A spin glass with unequal bonds on the simple cubic lattice, repeating every 27 sites

The infinite simple cubic lattice consists of the integer points (x, y, z), with metric R² = x² + y² + z². Spins σ = ±1 have H = −Σ J σσ′, with bonds on the pairs at R² = 1. The couplings have periods (3,0,0), (0,3,0) and (0,0,3). A cell's sites are a (0,0,0), b (1,0,0), c (2,0,0), d (0,1,0), e (1,1,0), f (2,1,0), g (0,2,0), h (1,2,0), i (2,2,0), j (0,0,1), k (1,0,1), l (2,0,1), m (0,1,1), n (1,1,1), o (2,1,1), p (0,2,1), q (1,2,1), r (2,2,1), s (0,0,2), t (1,0,2), u (2,0,2), v (0,1,2), w (1,1,2), x (2,1,2), y (0,2,2), z (1,2,2), A (2,2,2). Two letters name a bond, which may cross into the next cell. Unless listed, J = 1.

Sample 1: J = −1 on ef, jk, mn, mp, st, zA; J = 2 on as, bh, ci, cu, ew, fo, hi, iA, kq, mo, mv, or, pr, py, qr, uA, yz; J = −3 on bc, bk, sy; J = 3 on ad, ag, de, df, dm, gh, gp, jm, js, lo, lu, no, ox, pq, rA, tw.
Sample 2: J = −1 on as, be, dg, dm, dv, js, kt, lo, mn, st, sy, uA; J = −2 on bh, kn, no, pq; J = 2 on ci, en, hz, jp, kq, lr, mv, qr, su, sv, tw, wz; J = −3 on ag, de, df, ef, nw; J = 3 on ab, bc, fo, gh, iA, mp, nq, tu, tz, vx, xA.
Sample 3: J = −1 on ab, ci, hi, kl, nw; J = −2 on mo; J = 2 on ac, cl, cu, de, df, dm, eh, ew, fi, fo, mv, nq, pr, py, ux, yA, zA; J = −3 on bt, sv, sy, uA; J = 3 on ef, fx, gi, hz, ir, kt, lo, mn, no, or, pq, st, su, vw, vx, wz, xA.
Sample 4: J = −1 on ag, as, bc, bh, bk, ci, cl, ef, gi, hz, ir, kq, kt, mv, no, nq, or, py, qr, st, sy, tw, ux, uA, vx, wx; J = −2 on bt, eh, en, iA, jl, tz, yz; J = 2 on ad, jk, jp, lr, mp, ox, pr, qz, su, sv, tu; J = −3 on be, hq, lo, nw, pq, rA; J = 3 on ab, df, dg, dv, fo, gh, jm, js, kl, mn, mo, yA.

Bound each sample's ground-state energy per cell, E₀, over all configurations of the infinite lattice.

Per cell, E = −S + 2W, where S is the sum of the strengths |J|, and W is that sum over the broken (positive) terms. A loop with a negative product of J is frustrated: it must break a bond. If such loops are weighted so that those through each term add to at most its strength, their total weight is at most W. Those tried here repeat no letter, and loops must close in the infinite lattice.

Sample 1 has S = 136. Its shortest candidates have 4 terms (abts, agys, bcih, bcut, benk, bhqk, denm, dgpm, efih, efon, efxw, hiAz, jkqp, jpys, mnwv, morp, mpyv, qrAz, stwv, suAy, tuAz, wxAz), and the best weights give W ≥ 11. Breaking bh, bt, ef, en, gy, jp, mp, su, vw, zA in every cell would pay for these, but gives adewts no break. Allowing up to 6 terms (250 candidates) gives 14.
The certificate puts weight 2 on bcih; 1 on agys, benk, bcut, dgpm, efxw, jkqp, qrAz, stwv, suAy, aghzys, abkqhg, mnqpro. So E₀ ≥ −136 + 2·14 = −108.
Setting σ = +1 only on b breaks ab, be, bh, bt, ef, jk, mn, mp, st, sy, zA, so W = 14 and E₀ = −108. The shortest loops proved 79% of W.

Sample 2 has S = 129. Its shortest candidates have 4 terms (acfd, acig, acus, admj, agpj, agys, bcih, bewt, bhqk, bhzt, cfol, ciAu, denm, efih, efxw, ghqp, jkqp, jkts, jlom, jlus, jmvs, klon, klut, knwt, kqzt, loxu, lrAu, norq, nqzw, pqzy, stwv, tuAz), and the best weights give W ≥ 16. Breaking ac, bk, bt, dm, ew, gp, gy, hi, jk, js, kt, lo, or, qz, uA, vw in every cell would pay for these, but gives ajlcus no break. Allowing up to 6 terms (308 candidates) gives 19.
The certificate puts weight 1 on agpj, agys, acfd, bhqk, bhzt, ciAu, efxw, jmvs, jkqp, knwt, nqzw, norq, abcihg, bclofe, denwvm, denmof, efiAzh, noxArq, stwzyv. So E₀ ≥ −129 + 2·19 = −91.
Setting σ = +1 only on e, g, h, j, m, n, p, s, v, y, and reversing all spins with each step of (3,0,0), breaks ac, aj, ew, hi, hq, hz, jk, js, kt, lo, mn, nq, sy, uA, vw, yz, so W = 19 and E₀ = −91. The shortest loops proved 84% of W.

Sample 3 has S = 141. Its shortest candidates have 4 terms (abed, abhg, abkj, acig, advs, agys, bclk, bcut, bewt, bhzt, cirl, dfom, efih, hiAz, hirq, jlom, jmvs, jpys, klon, klrq, klut, knwt, lrAu, mnwv, morp, moxv, noxw, nqzw, stwv, stzy, suxv, tuAz), and the best weights give W ≥ 15. Breaking ab, as, ci, hi, js, kl, mo, nw, rA, tu, tw, tz, ux in every cell would pay for these, but gives acuAig no break. Allowing up to 6 terms (306 candidates) gives 16.
The certificate puts weight 2 on suxv; 1 on advs, abkj, acig, bewt, bhzt, bcut, efih, jpys, klon, lrAu, mnwv, moxv, morp, kqzyst. So E₀ ≥ −141 + 2·16 = −109.
Setting σ = +1 only on b, and reversing all spins with each step of (0,3,0), breaks ag, bc, be, bk, hi, jp, kl, kq, lr, mo, nw, sv, tz, so W = 16 and E₀ = −109. The shortest loops proved 94% of W.

Sample 4 has S = 135. Its shortest candidates have 4 terms (abed, abkj, abts, acig, acus, advs, agpj, agys, bcfe, bcih, bclk, benk, bewt, cfxu, ciAu, cirl, dehg, denm, dfig, dfxv, efon, fiAx, hirq, jlrp, jlus, jmvs, klut, knwt, kqzt, morp, noxw, pqzy, tuxw, vwzy, vxAy, wxAz), and the best weights give W ≥ 18. Breaking as, bk, cf, ci, de, fi, gp, jl, kt, mv, no, or, py, qr, tw, vx, wz in every cell would pay for these, but gives agdmpj no break. Allowing up to 6, 8 terms (348, 3112 candidates) gives 21, 43/2.
The certificate puts weight 1 on benk, bewt, ciAu, dehg, dfxv, dfig, hirq, jlus, morp, noxw, pqzy; 3/4 on agpj, abts, bcfe, jmvs, dghzwv, jlrAys, klrAzt, suxAyv; 1/2 on pqzyAr, abhqpjmd; 1/4 on advs, jlrp, kqzt, aghqkj, dgyzwv, jmoxus, mnqzyv, moxArp, abhqkjmd, benmjpqh, bclkqhzt, dmjpgysv, efolkjmn, jklrAzts. So E₀ ≥ −135 + 2·(43/2) = −92.
Setting σ = −1 only on c, e, f, o, q, t, u, w, x, z, A, and reversing all spins with each step of (3,0,0), breaks ag, as, bh, bk, de, ef, fi, ir, lu, mv, pr, py, sy, tw, tz, ux, uA, vw, vx, wx, so W = 22 and E₀ ≤ −91. The bounds differ by 2.3% of the cost 2W, because tz, of strength 2, carries only weight 3/2. Other loops, and larger cells of spins (except copies of one cell with alternating signs), were not tried.

All this took 1 s.